The saturation field of the periodic Anderson model on the rectangular lattice

Spin-½ electrons move on an infinite two-dimensional lattice. Each site i also has a second orbital, labelled i′. The bond vectors, in the lattice basis, are of two types:
  α (chains): (1,0), with t = 1
  β (between chains): (0,1), with t = 0.5
Each site has four bonds.

  H = −Σ_bonds t T_ij + Σ_sites [U₂ d_i′ + ε′ n_i′ − v T_ii′],

with T_ij = Σ_σ (c†_iσ c_jσ + h.c.), n_i = n_i↑ + n_i↓ and d_i = n_i↑ n_i↓. Here U₂ = 4, ε′ = −1 and v = 1. There are n = 2 electrons per site. A field adds −ω times the total Sᶻ. What is the least ω = ω_c at which the state with all spins up is a ground state?

Bounds are rounded outwards (lower ones down, upper ones up), and Lanczos's values of Δ up; a tiny safety margin can shift even round values. Percentages come from the printed bounds.

A lower bound on ω_c. The polarized state cannot hop, and is an eigenstate of H with energy −1 per site. If one flipped spin changes H by Δ, a dilute gas of them wins for ω < −Δ. Apply S⁻_i, summed over the cells R with phase exp(ik·R) at k = (π, π). Lanczos's recursion from this state has the diagonal elements 0, 1/3, 808/1401, ≈0.58916, ≈0.68331 and squared couplings 12, 467/36, ≈12.808, ≈13.055. Numbers marked ≈ are rounded from exact fractions, which the later steps use. Two vectors give Δ = 1/6 − √(1/36 + 12) ≤ −3.3014, and further ones −4.6891, −5.3501 and −5.7141.
A larger basis has every configuration, up to translation, that H reaches in a few steps from a flip within one site. With 148 of them, the lowest Δ is about −2.366 at k = (0, 0), −2.638 at (0, π/2), −2.949 at (0, π), −5.171 at (2π/3, 2π/3), −4.345 at (π, 0), −5.371 at (π, π/2) and −5.862 at (π, π). At k = (π, π) the proved bounds are:
steps | configurations | ω_c is at least
1 | 16 | 3.7158
2 | 44 | 5.0062
3 | 88 | 5.5776
4 | 148 | 5.8620
6 | 316 | 6.1198
9 | 688 | 6.2606
10 | 844 | 6.2843
The flip can also fall apart. A hole at k = (π, π) changes H by at most −3.2360, and a distant down electron at k = (0, 0) by at most −3.1622, so ω_c ≥ 6.3982, which is better.

An upper bound. Spread the terms of one cell of H − ωSᶻ − μ Σ (n_i + n_i′) over equivalent places in a cluster operator h, or in several (I, II, …). The whole is then a positive sum of symmetric copies of these, so if all spins up is lowest in each, it is an exact ground state. The table has the least ω for which this was proved, with each type of term's total shared equally and with the shares optimized. In equal sharing, each of several clusters counts once for every symmetric copy that it has per cell. Sites are named by position, so 10 is the site at (1,0).
row | sites | bonds | equal weights | optimized | excess over 6.3982 | seconds
(a) | 00 10; 00 01 | 1α; 1β | 8.335 | 6.403 | 0.075% | 0.1
(b) | 00 01 10 | 1α 1β | 7.084 | 6.402 | 0.059% | 0.4
(c) | 00 01 10 11 | 2α 2β | 6.401 | 6.401 | 0.044% | 7
(d) | 01 10 11 21 | 2α 1β | 7.296 | 6.401 | 0.044% | 14

Row (a), with sites numbered from 1 as listed, has bonds α 12 in I and β 12 in II. At ω = 6.41 and μ = 0.037, take
  h on I = −0.494(T_11′ + T_22′)/2 − T_12 + 1.97(d_1′ + d_2′)/2 − 0.509(n_1′ + n_2′)/2 − 0.018(n_1 + n_2)/2 − 4.203(Sᶻ_1 + Sᶻ_2)/2 − 3.171(Sᶻ_1′ + Sᶻ_2′)/2.
  h on II = −0.506(T_11′ + T_22′)/2 − 0.5 T_12 + 2.03(d_1′ + d_2′)/2 − 0.528(n_1′ + n_2′)/2 − 0.019(n_1 + n_2)/2 − 2.207(Sᶻ_1 + Sᶻ_2)/2 − 3.239(Sᶻ_1′ + Sᶻ_2′)/2.
All spins up has −4.214 and −3.27. With Sᶻ lower by ½, 1, 3/2, … the lowest levels exceed that by about 0.001, 0.002, 0.96, 1.59, 2.55, 3.20, 5.28, 7.37 on I; 0.001, 0.002, 0.80, 1.51, 2.42, 3.16, 4.30, 5.45 on II. So ω_c ≤ 6.41. The table's 6.403 has a separate certificate, not shown, with less rounded coefficients.

Result: 6.3982 ≤ ω_c ≤ 6.401. So no larger complex can lie more than 0.0028 per flip below the best of the trial states. The upper bound comes from row (c), by a separate certificate that is not shown.